Ground-state energy of soft matter in 7 dimensions with the double-Gaussian potential exp(−2r²) − 0.5 exp(−8r²)

Identical classical particles lie in 7 dimensions at mean density 1, with the pair energy v(r) = exp(−2r²) − 0.5 exp(−8r²). They may coincide. Bound e₀, the infimum of the energy per particle e over all periodic configurations, with any cell and any number of particles in it.

Bounds are rounded outwards (lower ones down, upper ones up). Unless stated otherwise, gaps come from the printed bounds, and shares of the gap are rounded so that they add up.

Poisson summation gives, for any smooth and rapidly falling radial h,
e = [ĥ(0) − h(0)]/2 + ½ Σ n (v − h)(r) + ½ Σ m ĥ(k),
where n is the mean number of partners at distance r, m ≥ 0 is the Bragg intensity at |k| > 0 (1 for each reciprocal vector of a lattice), and transforms use exp(−2πik·x). The first term is Cohn and Kumar's bound if h ≤ v and ĥ ≥ 0. Numerically v̂(0) = 4.8386, and v̂ dips to −0.0014 at k = 1.37, so h = v isn't allowed. The E₇* crystal has its first Bragg shell at 1.346, and putting that at the dip would take (1.346/1.37)⁷ = 0.88 particles per site.

The best trial crystal from a wider scan, and four of its rivals, with each pair on a site costing v(0) = 0.5. Both v and e use the unrounded r, and e covers all shells, with the tail bounded.
crystal | per site | first three r (n) on other sites | v(r) | e, at most
D₇⁺ | 3 | 1.548 (192), 1.655 (252), 2.266 (1344) | 0.00831, 0.00419, 3.48×10⁻⁵ | 1.8645
D₇⁺ | 2 | 1.461 (128), 1.561 (168), 2.138 (896) | 0.0140, 0.00763, 0.000107 | 1.8717
E₇* | 3 | 1.506 (168), 1.739 (378), 2.3 (1728) | 0.0107, 0.00237, 2.55×10⁻⁵ | 1.8788
E₇* | 2 | 1.421 (112), 1.641 (252), 2.17 (1152) | 0.0176, 0.00459, 8.10×10⁻⁵ | 1.8796
E₇ | 3 | 1.575 (378), 2.227 (2268), 2.727 (6216) | 0.00702, 4.93×10⁻⁵, 3.46×10⁻⁷ | 1.8841

A certificate of degree 3. With x = 0.8πr² and y = πk²/0.8, the transform takes x, x², x³ times e⁻ˣ to 3.5 − y, 15.75 − 9y + y², 86.625 − 74.25y + 16.5y² − y³ times 0.8^(−7/2) e⁻ʸ. So
h = (0.499 + 0.107x + 0.0742x² − 0.00209x³) e⁻ˣ has
ĥ = 0.8^(−7/2) (1.86110375 − 0.6196175y + 0.039715y² + 0.00209y³) e⁻ʸ.
Interval arithmetic proves h ≤ v and ĥ ≥ 0. It's nearly tight at r = 0 (v = 0.5000, h = 0.4990), r = 1.66 (v = 0.004041, h = 0.004032) and k = 1.18 (ĥ = 2.0×10⁻⁵). With ĥ(0) = 4.0640 it gives e₀ ≥ 1.782.

Higher degrees, verified in the same way, with the best of five widths. Gaps are relative to the correlation energy, 0.5548, by which the upper bound undercuts the 2.4193 of uncorrelated particles. The shells (uncertified) are the first with a weight over 0.001 in the relaxed optimum, the cheapest n, m ≥ 0 that obey Poisson's formula to that degree. No configuration need have them.
degree | x/πr² | r (n) | k (m) | lower bound | gap | seconds (for that width)
3 | 0.8 | 0 (2.46), 1.656 (564) | 1.181 (203) | 1.7889 | 14% | 0.03
7 | 0.8 | 0 (1.76), 1.59 (430), 2.371 (4729) | 1.19 (156), 1.769 (1642) | 1.8396 | 4.5% | 0.06
15 | 0.8 | 0 (1.65), 1.571 (386), 2.271 (2850) | 1.189 (145), 1.719 (1073) | 1.8477 | 3.0% | 0.1
27 | 0.8 | 0 (1.64), 1.569 (383), 2.264 (2728) | 1.189 (145), 1.715 (1032) | 1.8482 | 2.9% | 0.1
41 | 1.5 | 0 (1.64), 1.569 (383), 2.264 (2725) | 1.189 (145), 1.715 (1031) | 1.8482 | 2.9% | 0.4
So 1.8482 ≤ e₀ ≤ 1.8645.

The gap, from unrounded values, shell by shell in the best trial state:
shell | n or m | share of gap
r = 0 | 2 | under 0.1%
r = 1.548 | 192 | 2.7%
r = 1.655 | 252 | 26.3%
k = 1.131 | 64 | 57.3%
k = 1.209 | 84 | 4.4%
k = 1.655 | 448 | 5.4%
Farther shells supply 3.9%.

The last h also proves e₀ ≥ 2.0982ρ − 0.25 at every density ρ. If no two particles are closer than r₀, h ≤ v is only needed beyond it, and degree 41 gives e ≥ 1.8538 for r₀ = 0.05 and e ≥ 1.8692 for r₀ = 0.1. So no configuration that keeps all particles 0.1 apart can reach e₀.